Two-electron density-matrix bounds for H₃NSiH₂⁺, (7e, 7o)

The model geometry is Cs, with these bond lengths in Å: Si–N 1.93; N–H1, N–H2 1.03; N–H3 1.03; Si–H4, Si–H5 1.48. Angles: H3–N–Si 112°, H1–N–Si 112°, H4–Si–N 102°. Dihedrals: H3–N–Si–H4 60°, H1–N–Si–H4 −60°, H2–N–Si–H4 180°. H is the Coulomb Hamiltonian of 7 electrons in the 7 natural orbitals of a ²A′ CASSCF/cc-pVDZ solution, with 9 inner orbitals (7 a′, 2 a″) kept full. This finite model is defined by its integrals in double precision, and its lower bounds say nothing about the continuum.

Orbitals (Cs labels; main atomic weights):
1 (a′): σ(Si–N, Si–H); Si 3s 42%, N 2p 26%, H4/H5 1s 21%
2 (a′): σ(Si–N, Si–H); N 2p 35%, H4/H5 1s 25%, Si 3p 21%
3 (a″): σ(Si–H); H4/H5 1s 55%, Si 3p 42%
4 (a′): on Si; Si 3p 72%, Si 3s 21%
5 (a′): σ*(Si–N, Si–H); H4/H5 1s 41%, Si 3s 29%
6 (a″): σ*(Si–H); Si 3p 52%, H4/H5 1s 43%
7 (a′): σ*(Si–N); Si 3p 56%, N 2p 10%, non-valence 24%

The determinant Φ with occupations |2221000⟩ and unpaired spins up lies at −346.0379 hartree. E is H's lowest doublet eigenvalue, in millihartree (mEh) from there, and −E will be called the correlation energy. How closely does each positivity condition bound E, and what does it forbid?

Energy bounds are rounded outwards (lower ones down, upper ones up). The gaps and percentages that follow come from the printed numbers, and are rounded down where marked ≥.

⟨H⟩ is linear in the one- and two-electron density matrices (the moments), so its minimum under conditions that every state obeys is a lower bound, here certified in interval arithmetic. The minimizing moments are called the optimum. With annihilators a, occupations n = a†a and their total N, ⟨B†B⟩ ≥ 0 for any linear combination B of monomials aa (D), a†a† (Q) or a†a (G). For aaa (T1) or a†aa (T2), the three-electron terms cancel in ⟨B†B + BB†⟩ ≥ 0. With S_z = S = 1/2, the sum rules are ⟨X(N↑ − 4)⟩ = ⟨X(N↓ − 3)⟩ = ⟨XS₊⟩ = 0 for X = 1 or a†a. They fix 6 ↑↑, 12 ↑↓ and 3 ↓↓ electron pairs, and 3, 12 and 6 hole pairs. The 923 distinct moments fill blocks of these sizes.
operators | A′ | A″
D, Q, ΔS_z = 0 | 29 | 20
D, Q, ΔS_z = ±1 | 11 | 10
G, ΔS_z = 0 | 58 | 40
G, ΔS_z = ±1 | 29 | 20
T1, ΔS_z = ±1/2 | 75 | 72
T1, ΔS_z = ±3/2 | 15 | 20
T2, ΔS_z = ±1/2 | 260 | 230
T2, ΔS_z = ±3/2 | 75 | 72

H couples Φ by V = 80 mEh to a function with occupations |2111110⟩ that lies Δ = 1704 above it, so those two alone reach about Δ/2 − √(V² + Δ²/4) = −3.7. Full CI (404 ²A′ functions) gives a state Ψ with the leading weights |2221000⟩ 0.970, |2111110⟩ 0.0035, |2201200⟩ 0.0030, |2201020⟩ 0.0028, |1211110⟩ 0.0027, |1121101⟩ 0.0027 and occupations 1.986, 1.980, 1.975, 1.001, 0.025, 0.017, 0.016. Ψ proves E ≤ −44.8919 and is numerically exact, so a lower bound's gap to that is its own slack. Among cheaper upper bounds, CISD (89 functions) gives −43.94, CISDT (239 functions) gives −44.11 and CISDTQ (361 functions) gives −44.8866, with excitations counted by orbital occupations.

In the ladder, Pauli caps each spin orbital at one electron. An eigenvalue is the least value of a condition's mean square over B with coefficients of norm 1, and the last column has those below −10⁻⁵ of the next two conditions, at each optimum.
conditions | E ≥ | gap | gap over −E | seconds | eigenvalues
D | −2490 | 2445.1081 | 5447% | 0.9 | Q −2.5, G −8.9
D+Pauli | −1448 | 1403.1081 | 3126% | 0.8 | Q −1.0, G −2.6
DQ | −78.6 | 33.7081 | 75% | 0.7 | G −0.16, T1 −0.040
DG | −50.55 | 5.6581 | 13% | 1.0 | Q −0.011, T1 −0.012
DQG | −48.87 | 3.9781 | 8.9% | 1.1 | T1 −0.0045, T2 −0.0062
DQG+T1 | −45.460 | 0.5681 | 1.3% | 2.5 | T2 −0.00057
DQG+T2 | −44.9107 | 0.0188 | 0.042% | 15 | –
DQG+T1+T2 | −44.9106 | 0.0187 | 0.042% | 18 | –

D alone lets orbital 2 [σ(Si–N, Si–H)] hold 3.48 electrons, and Pauli closes 43% of the D gap.

The D+Pauli optimum violates Q, for example on orbitals 1, 2 [σ(Si–N, Si–H)]. For B = a†₁↑a†₂↑, B†B = (1−n₁↑)(1−n₂↑) = 1 − n₁↑ − n₂↑ + n₁↑n₂↑ has the rounded mean 0.000 in Ψ, but −0.612 in that optimum. In all, Q closes 98% of the D+Pauli gap. Imposing this inequality alone gives E ≥ −1446, or 0.1% of the gain from Q. All of Q on these 2 orbitals gives E ≥ −1159, or 21% of that gain.

The DQ optimum violates G, for example on orbitals 5 [σ*(Si–N, Si–H)] and 6 [σ*(Si–H)]. Take B₁ = a†₆↑a₅↓ and B₂ = a†₅↑a₆↓.
rounded mean of | Ψ | DQ
B₁†B₁ = n₅↓(1−n₆↑) = n₅↓ − n₅↓n₆↑ | 0.008 | −0.001
B₂†B₂ = (1−n₅↑)n₆↓ = n₆↓ − n₅↑n₆↓ | 0.004 | −0.002
B₁†B₂ = a†₅↓a₆↑a†₅↑a₆↓ = −a†₅↑a†₅↓a₆↓a₆↑ | −0.004 | −0.009
The last column's −0.002 for B₂ is already impossible, and the cross term makes it worse. For B = B₁ + B₂, ⟨B†B⟩ = −0.001 − 0.002 − 2×0.009 = −0.021, against 0.004 in Ψ. In all, G closes 88% of the DQ gap. Imposing this 2×2 block alone gives E ≥ −77.4, or 4.0% of the gain from G. All of G on these 2 orbitals gives E ≥ −76.0, or 8.7% of that gain.

The DG optimum violates Q, for example on orbitals 1 [σ(Si–N, Si–H)], 3 [σ(Si–H)], 5 [σ*(Si–N, Si–H)] and 6 [σ*(Si–H)]. Take B₁ = a†₆↑a†₆↓, B₂ = a†₅↑a†₅↓, B₃ = a†₃↑a†₃↓ and B₄ = a†₁↑a†₁↓.
rounded mean of | Ψ | DG
B₁†B₁ = (1−n₆↑)(1−n₆↓) = 1 − n₆↑ − n₆↓ + n₆↑n₆↓ | 0.9864 | 0.9853
B₂†B₂ = (1−n₅↑)(1−n₅↓) = 1 − n₅↑ − n₅↓ + n₅↑n₅↓ | 0.9811 | 0.9823
B₃†B₃ = (1−n₃↑)(1−n₃↓) = 1 − n₃↑ − n₃↓ + n₃↑n₃↓ | 0.0078 | 0.0069
B₄†B₄ = (1−n₁↑)(1−n₁↓) = 1 − n₁↑ − n₁↓ + n₁↑n₁↓ | 0.0023 | 0.0032
B₁†B₂ = a₆↓a₆↑a†₅↑a†₅↓ = a†₅↑a†₅↓a₆↓a₆↑ | 0.0043 | 0.0046
B₁†B₃ = a₆↓a₆↑a†₃↑a†₃↓ = a†₃↑a†₃↓a₆↓a₆↑ | −0.0529 | −0.0592
B₁†B₄ = a₆↓a₆↑a†₁↑a†₁↓ = a†₁↑a†₁↓a₆↓a₆↑ | −0.0162 | −0.0351
B₂†B₃ = a₅↓a₅↑a†₃↑a†₃↓ = a†₃↑a†₃↓a₅↓a₅↑ | −0.0546 | −0.0589
B₂†B₄ = a₅↓a₅↑a†₁↑a†₁↓ = a†₁↑a†₁↓a₅↓a₅↑ | −0.0306 | −0.0342
B₃†B₄ = a₃↓a₃↑a†₁↑a†₁↓ = a†₁↑a†₁↓a₃↓a₃↑ | 0.0025 | −0.0005
For B = B₁ + B₂ + 8B₃ + 7B₄, the last column gives ⟨B†B⟩ = 0.9853 + 0.9823 + 64×0.0069 + 49×0.0032 + 2×0.0046 − 16×0.0592 − 14×0.0351 − 16×0.0589 − 14×0.0342 − 112×0.0005 = −0.3406, against 0.4928 in Ψ. In all, Q closes 30% of the DG gap. Imposing this 4×4 block alone gives E ≥ −50.47, or 4.8% of the gain from Q. All of Q on these 4 orbitals gives E ≥ −50.43, or 7.1% of that gain.

The DQG optimum violates T1, for example on orbitals 3 [σ(Si–H)], 4 [on Si], 5 [σ*(Si–N, Si–H)] and 6 [σ*(Si–H)]. Take B₁ = a₆↓a₄↓a₃↑ and B₂ = a₆↓a₅↓a₃↑ (braces are anticommutators).
rounded mean of | Ψ | DQG
{B₁†, B₁} = n₃↑n₄↓n₆↓ + (1−n₃↑)(1−n₄↓)(1−n₆↓) = 1 − n₃↑ − n₄↓ − n₆↓ + n₃↑n₄↓ + n₃↑n₆↓ + n₄↓n₆↓ | 0.0058 | 0.0031
{B₂†, B₂} = n₃↑n₅↓n₆↓ + (1−n₃↑)(1−n₅↓)(1−n₆↓) | 0.0027 | 0.0015
{B₁†, B₂} = [n₃↑n₆↓ − (1−n₃↑)(1−n₆↓)]a†₄↓a₅↓ = −(1 − n₃↑ − n₆↓)a†₄↓a₅↓ | 0.0032 | 0.0037
In the last column the cross term's size exceeds the Cauchy–Schwarz limit √(0.0031×0.0015) = 0.0022. For B = B₁ − B₂, ⟨B†B + BB†⟩ = 0.0031 + 0.0015 − 2×0.0037 = −0.0028, against 0.0021 in Ψ. In all, T1 closes 86% of the DQG gap. Imposing this 2×2 block alone gives E ≥ −48.84, or 0.9% of the gain from T1. All of T1 on these 4 orbitals gives E ≥ −48.77, or 2.9% of that gain.

The DQG optimum violates T2, for example on orbitals 1, 2 [σ(Si–N, Si–H)] and 3 [σ(Si–H)]. Take B₁ = a†₃↑a₃↓a₁↓ and B₂ = a†₃↑a₃↓a₂↓.
rounded mean of | Ψ | DQG
{B₁†, B₁} = n₁↓(1−n₃↑)n₃↓ + (1−n₁↓)n₃↑(1−n₃↓) = n₃↑ − n₁↓n₃↑ + n₁↓n₃↓ − n₃↑n₃↓ | 0.0027 | 0.0024
{B₂†, B₂} = n₂↓(1−n₃↑)n₃↓ + (1−n₂↓)n₃↑(1−n₃↓) | 0.0020 | 0.0013
{B₁†, B₂} = [(1−n₃↑)n₃↓ − n₃↑(1−n₃↓)]a†₁↓a₂↓ = −(n₃↑ − n₃↓)a†₁↓a₂↓ | 0.0021 | 0.0024
In the last column the cross term's size exceeds the Cauchy–Schwarz limit √(0.0024×0.0013) = 0.0018. For B = B₁ − B₂, ⟨B†B + BB†⟩ = 0.0024 + 0.0013 − 2×0.0024 = −0.0011, against 0.0005 in Ψ. In all, T2 closes 99.5% of the DQG gap. Imposing this 2×2 block alone gains next to nothing. All of T2 on these 3 orbitals gives E ≥ −48.85, or 0.5% of the gain from T2.

T2 closes 97% of the DQG+T1 gap. Its eigenvalue −0.00057 at that optimum belongs to B = 0.33 a†₅↓a₇↓a₂↓ + 0.28 a†₅↑a₇↑a₂↓ − 0.22 a†₆↑a₅↑a₃↓ − 0.21 a†₅↑a₆↑a₃↓ + 0.20 n₅↓a₁↓ + …

The optima's moments, here and above, are uncertified. In this selection, n with no arrow counts both spins, and S is an orbital's spin.
rounded mean of | Ψ | DQG+T1+T2 | DQG+T1 | DQG | DQ
n₁ | 1.986 | 1.986 | 1.986 | 1.984 | 1.974
n₂ | 1.980 | 1.979 | 1.979 | 1.978 | 1.973
n₃ | 1.975 | 1.975 | 1.974 | 1.973 | 1.970
n₄ | 1.001 | 1.001 | 1.002 | 1.002 | 1.004
n₅ | 0.025 | 0.025 | 0.026 | 0.026 | 0.027
n₆ | 0.017 | 0.017 | 0.018 | 0.020 | 0.026
n₇ | 0.016 | 0.016 | 0.016 | 0.017 | 0.026
a†₅↑a†₅↓a₃↓a₃↑ | −0.055 | −0.055 | −0.055 | −0.061 | −0.068
a†₆↑a†₆↓a₃↓a₃↑ | −0.053 | −0.053 | −0.053 | −0.059 | −0.095
a†₇↑a†₇↓a₂↓a₂↑ | −0.051 | −0.051 | −0.053 | −0.063 | −0.105
S₅·S₆ | −0.005 | −0.005 | −0.005 | −0.004 | −0.003

So −44.9106 ≤ E ≤ −44.8919. CISD provably holds at least 43.94/48.87 ≥ 89.9% of the correlation energy by DQG, and 43.94/44.9106 ≥ 97.8% by DQG+T1+T2.